Bounds on the spin states of a dimer of corner-sharing t₂g ions with two electrons

The cluster has six orbitals and two electrons, with model parameters in eV:
- ions A and B: orbitals xz, yz and xy at ε = 0, with yz and xy raised by 0.5; U = 3, J = 0.7
Each atom has Σ εᵢnᵢ + U Σ nᵢ↑nᵢ↓, plus Kanamori's (U − 5J/2)nᵢnⱼ − 2J Sᵢ·Sⱼ + J(c†ᵢ↑c†ᵢ↓cⱼ↓cⱼ↑ + h.c.) for each pair of its orbitals. The hopping −t Σσ (c†ᵢσ cⱼσ + h.c.) has t = 0.7 for A(xz)–B(xz) and A(yz)–B(yz).

E(S) is this finite model's lowest energy with total spin S. Which spin is lowest, and how much of the Hilbert space does a proof need?

Bounds are rounded outwards (lower ones down, upper ones up, after a tiny safety margin that can shift even round values). Unless stated otherwise, differences and percentages come from the printed numbers.

Write n(s) for an atom with n electrons and spin s. The atomic multiplets used below are
- A and B: 0(0) at 0; 1(1/2) at 0 and 0.5; 2(1) at 1.4; 2(0) at 2.545, 3.3 and 5.155

Sort the states of spin S into classes by the multiplet on each atom, merging classes that differ by a symmetry of the bond pattern. If a state's parts have lengths xₖ, then ⟨H⟩ ≥ Σ fₖxₖ² − 2Σ τₖₗxₖxₗ, where fₖ is class k's atomic energy and τₖₗ, for l < k, is the norm of the hopping between two classes. So this comparison matrix's lowest eigenvalue bounds E(S) from below. H also conserves the parity of the electron count in each of {A(xz), B(xz)}, {A(yz), B(yz)}, A(xy) and B(xy), so each parity sector can have its own matrix, and E(S) is at least the least of their bounds. Numerically a lowest state lies in (even, even, even, even) for S = 0 and (odd, odd, even, even) for S = 1. There the matrix has five classes for S = 0 and two classes for S = 1.

class | A B | f | τ to earlier rows, S = 0 | τ to earlier rows, S = 1 | x² at the bound, S = 0 | true weight
1 | 1(1/2) 1(1/2) | 0 | – | no such state | 0.798 | 0.843
2 | 1(1/2) 1(1/2) | 0.5 | no such state | – | – | –
3 | 1(1/2) 1(1/2) | 1 | – | no such state | 0.038 | 0.004
4 | 2(1) 0(0) | 1.4 | no such state | 1.40 to 2 | – | –
5 | 2(0) 0(0) | 2.545 | 1.27 to 1, 0.413 to 3 | no such state | 0.147 | 0.146
6 | 2(0) 0(0) | 3.3 | 0.990 to 3 | no such state | 0.002 | 0.0002
7 | 2(0) 0(0) | 5.155 | 0.584 to 1, 0.900 to 3 | no such state | 0.015 | 0.007

With their entries unrounded, the matrices' lowest eigenvalues are at least −0.626 and −0.521. Next, keep all states below a cut in f. Alone they give an upper bound. Keeping their coupling to the rest, whose own block is replaced by floors from its comparison matrix, gives a lower bound. For S = 0 the cuts keep 5 and 15 of 21 states. The last row is a verified diagonalization, and the others took 0.07 s in all.

method | E(0) | E(1)
classes by charge alone | ≥ −0.620 | ≥ −0.866
classes by multiplet | ≥ −0.626 | ≥ −0.521
classes by multiplet and parity | ≥ −0.626 | ≥ −0.521
cut at 1 eV | [−0.626, 0.001] | [−0.521, 0.001]
cut at 3 eV | [−0.583, −0.543] | [−0.521, −0.520]
all states | [−0.5822, −0.5821] | [−0.5206, −0.5205]

For S = 0 the multiplet bound in the sector shown misses the last row's upper end by 0.0439 eV, or 7.5% of |E(0)|, which measures the gain from hopping. Making the true state's couplings between classes all negative accounts for 100% of the unrounded slack; that part is interference around loops of classes. Finer classes needn't help: for S = 0, splitting the charge classes by multiplet lowers the bound. The ground state is a singlet, and the triplet is 61.5 to 61.7 meV higher. Given its upper bound, the rows down to classes by multiplet already exclude the other spin shown.

With every hopping scaled, the bound by multiplet and parity and a numerical eigenvector give these brackets.

factor | E(0) | E(1) | width/|E(0)|
0.25 | [−0.04354, −0.04322] | [−0.00001, 0.00001] | 0.74%
0.5 | [−0.1702, −0.1658] | [−0.00001, 0.00001] | 2.7%
1.5 | [−1.256, −1.128] | [−1.19768, −1.19767] | 11%
2 | [−1.978, −1.736] | [−1.88594, −1.88593] | 14%